Rabi model: lowest level of a sector

A doublet (σz = ±1, σ₊ = σ₋† = |↑⟩⟨↓|) couples to an untruncated oscillator a. In units of a's quantum,
H = a†a + 0.1σz + 1.5(a + a†)(σ₊ + σ₋).
Enclose the lowest energy E among the states that H connects to |0,↓⟩ (no quanta).

Bounds are rounded outwards (lower ones down, upper ones up). Gaps, misses and percentage errors come from the printed numbers.

aσ₊ annihilates |0,↓⟩, and a†σ₊ and a†σ₋ alternately generate |0,↓⟩, |1,↑⟩, |2,↓⟩, |3,↑⟩, |4,↓⟩, …. In this chain d(n) = ⟨n|H|n⟩ and β(n) = ⟨n−1|H|n⟩², counting sites from 0.
|2j,↓⟩: d(2j) = 2j − 0.1, β(2j) = 2.25(2j).
|2j+1,↑⟩: d(2j+1) = (2j+1) + 0.1 = 2j + 1.1, β(2j+1) = 2.25(2j+1).
Thus d = −0.1, 1.1, 1.9, 3.1, 3.9, 5.1, 5.9, 7.1, … and β = 0, 2.25, 4.5, 6.75, 9, 11.25, 13.5, 15.75, ….

For any weight q > 0, a link can lower the energy by at most qψ(n)² + (β/q)ψ(n−1)², by a completed square. So H ≥ diag R, with R(n) = d(n) − q(n) − β(n+1)/q(n+1) and q(0) = 0. The weights q(2j) = 2j and q(2j+1) = 2j+1 give
R(2j) = 2j − 0.1 − 2j − 2.25 = −2.35,
R(2j+1) = 2j + 1.1 − (2j+1) − 2.25 = −2.15.
So R = −2.35, −2.15, −2.35, −2.15, −2.35, … and E ≥ R(0) = −2.35.

Now keep sites 0 to 10 exact. For the tail, q(2j) = 0.9(2j) and q(2j+1) = 0.9(2j+1) give
R(2j) = 2j − 0.1 − 0.9(2j) − 2.5 = 0.2j − 2.6,
R(2j+1) = 2j + 1.1 − 0.9(2j+1) − 2.5 = 0.2j − 2.3.
Beyond site 10, R(n) ≥ R(12) = −1.4 ≥ x = −2.253, so there the pivots of H − x, eliminated inwards by p(n) = d(n) − x − β(n+1)/p(n+1), are at least q(n). From q(11) = 9.9, rounding down:
p(10): 12.153 − 24.75/9.9 → 9.653
p(9): 11.353 − 22.5/9.653 → 9.022
p(8): 10.153 − 20.25/9.022 → 7.908
p(7): 9.353 − 18/7.908 → 7.076
p(6): 8.153 − 15.75/7.076 → 5.927
p(5): 7.353 − 13.5/5.927 → 5.075
p(4): 6.153 − 11.25/5.075 → 3.936
p(3): 5.353 − 9/3.936 → 3.066
p(2): 4.153 − 6.75/3.066 → 1.951
p(1): 3.353 − 4.5/1.951 → 1.046
p(0): 2.153 − 2.25/1.046 → 0.001
All are positive, so E ≥ −2.253. The state ψ = (32, −46, 50, −42, 32, −21, 13, −7, 4, −2, 1) has Σψ² = 9108 and Σdψ² = −102.4 + 2327.6 + 4750 + 5468.4 + 3993.6 + 2249.1 + 997.1 + 347.9 + 126.4 + 36.4 + 9.9 = 20204, and the links subtract 2(1472√2.25 + 2300√4.5 + 2100√6.75 + 1344√9 + 672√11.25 + 273√13.5 + 91√15.75 + 28√18 + 8√20.25 + 2√22.5) ≥ 40714.8, so ⟨H⟩ ≤ (20204 − 40714.8)/9108 ≤ −2.251.

The coupling lowers the level by S = d(0) − E ≈ 2.15. Each row is a separate certificate, whose pivots keep more digits than the worked ones.
last site kept | lower (pivots) | upper (chain cut there) | gap/S | time
1 | −2.40 (tail) | −1.11 | 0.60 | 4 ms
3 | −2.31 | −1.93 | 0.18 | 3 ms
5 | −2.265 | −2.184 | 0.038 | 4 ms
8 | −2.2529 | −2.2497 | 0.0015 | 3 ms
12 | −2.2523925 | −2.2523847 | 3.6e-6 | 5 ms
15 | −2.252391408 | −2.252391375 | 1.5e-8 | 4 ms
(tail): set by the least R further out.

The bound −2.35 misses by 4.5% of S, of which 98.7% is ⟨R⟩ − R(0) and 1.3% the dropped squares. Uncertified, ⟨a†a⟩ ≈ 2.24 and ⟨σz⟩ ≈ −0.037.

Second-order perturbation theory about site 0 gives −0.1 − 2.25/1.2 ≈ −1.975, which is too high by 13% of S. Fourth order adds (2.25/1.2²)(2.25/1.2 − 4.5/2) ≈ −0.586, and the sum, −2.561, is too low by 14% of S. Without the odd links (rotating-wave approximation) the lowest level is in the pair |1,↑⟩, |2,↓⟩, at 1.5 − √(0.4² + 4.5) ≈ −0.6587, which is too high by 74% of S.

With the couplings scaled by λ, new round weights, and the miss and S taken from each row's upper bound:
λ | bound from the least R | E | its miss/S
0.25 | −0.2875 | [−0.2194, −0.2193] | 57%
0.5 | −0.6625 | [−0.5997, −0.5996] | 13%
1.5 | −5.725 | [−5.064, −5.063] | 13%
2 | −9.1000 | [−9.0003, −9.0002] | 1.1%
3 | −20.3500 | [−20.2502, −20.2501] | 0.50%